The best order of 5 unequal inverse-square repellers on a ring

5 classical particles move on a circle of radius 1: 3 of kind A (charge q = 3), 1 of kind B (charge q = 4) and 1 of kind C (charge q = 6). A pair at chord distance r adds qq′/r². Find the order in the ground state, and enclose its energy E₀.

Bounds, including the cost of other orders, are rounded outwards (lower ones down, upper ones up), and the closest rival's energy down and its slack up. Percentages come from the printed bounds.

Clusters first. Each pair is best off diametrically opposite, which gives AA 3 × 2.25, AB 3 × 3, AC 3 × 4.5, BC 1 × 6. So E₀ ≥ 35.25. The sum of a triple's three such pair energies has the minimum (certified as below) AAA 9.000 (×1), AAB 10.968 (×3), AAC 14.763 (×3), ABC 17.770 (×3). Each pair lies in 3 triples, and dividing the total by 3 gives E₀ ≥ 46.50. The 5 clusters of 4, divided by 3, give 57.69.

In a fixed cyclic order a pair's angle θ stays between 0 and 2π, and with r = 2 sin(θ/2) its energy has a second derivative of at least (1/8)qq′. Under shifts δ with Σqδ = 0, the pairs' Taylor terms ½ × (1/8)qq′(δ − δ′)² add up to (19/16)Σqδ², as Σq = 19. So trial angles with net torques G (per radian) bound their whole order by E ≥ E_trial − Σ (4/19)G²/q. Take AABAC at 0, 64, 133, 203, 282 degrees. For each later particle, a row gives the distance, the pair energy and the torque on that particle, each calculated from the angles.
A₁ | 1.06, 8.0124, 12.823 | 1.834, 3.5672, 1.551 | 1.96, 2.3431, −0.477 | 1.259, 11.3624, −14.031
A₂ | 1.133, 9.3512, 13.606 | 1.873, 2.5645, 0.959 | 1.891, 5.0335, −1.733
B₃ | 1.147, 9.1188, 13.023 | 1.927, 6.4615, 1.792
A₄ | 1.272, 11.1222, 13.492
particle | G | slack
A₁ | 0.134 | 0.0013
A₂ | −0.009 | 5.7×10⁻⁶
B₃ | 0.342 | 0.0062
A₄ | 0.013 | 1.2×10⁻⁵
C₅ | −0.48 | 0.0081
The rows' pair energies sum to 25.2851 + 16.9492 + 15.5803 + 11.1222. The minimum for AABAC is therefore in [68.921, 68.937].

trial for AABAC | lower | upper | gap/E₀
equal spacing | 61.6 | 69.9 | 12%
equilibrium rounded to 5° | 68.20 | 69.04 | 1.2%
equilibrium rounded to 1° | 68.921 | 68.937 | 0.023%
equilibrium rounded to 0.1° | 68.93424 | 68.93436 | 0.00017%
Measured from the final upper bound, the cluster bounds leave 49%, 33% and 16%.

The closest rival, AAABC, taken at 0, 63.9, 127.5, 196.9, 281.6, has the torques 0.005, −0.021, −0.01, −0.04, 0.066, so it can't go below its energy less its slack, 69.074 − 0.001 = 69.073. Certifying all 2 orders (up to rotation and reflection) at their equilibria, in interval arithmetic, took under 0.01 s.
rank | order | spacings, each to the nearest degree | E, at least
1 | AABAC | 64, 69, 70, 79, 78 | 68.93434
2 | AAABC | 64, 64, 69, 85, 78 | 69.074
The first equilibrium's energy is at most 68.93435. So 68.93434 ≤ E₀ ≤ 68.93435, and the ground state is AABAC. Any inequivalent order costs at least 0.13 more, about 0.19% of E₀.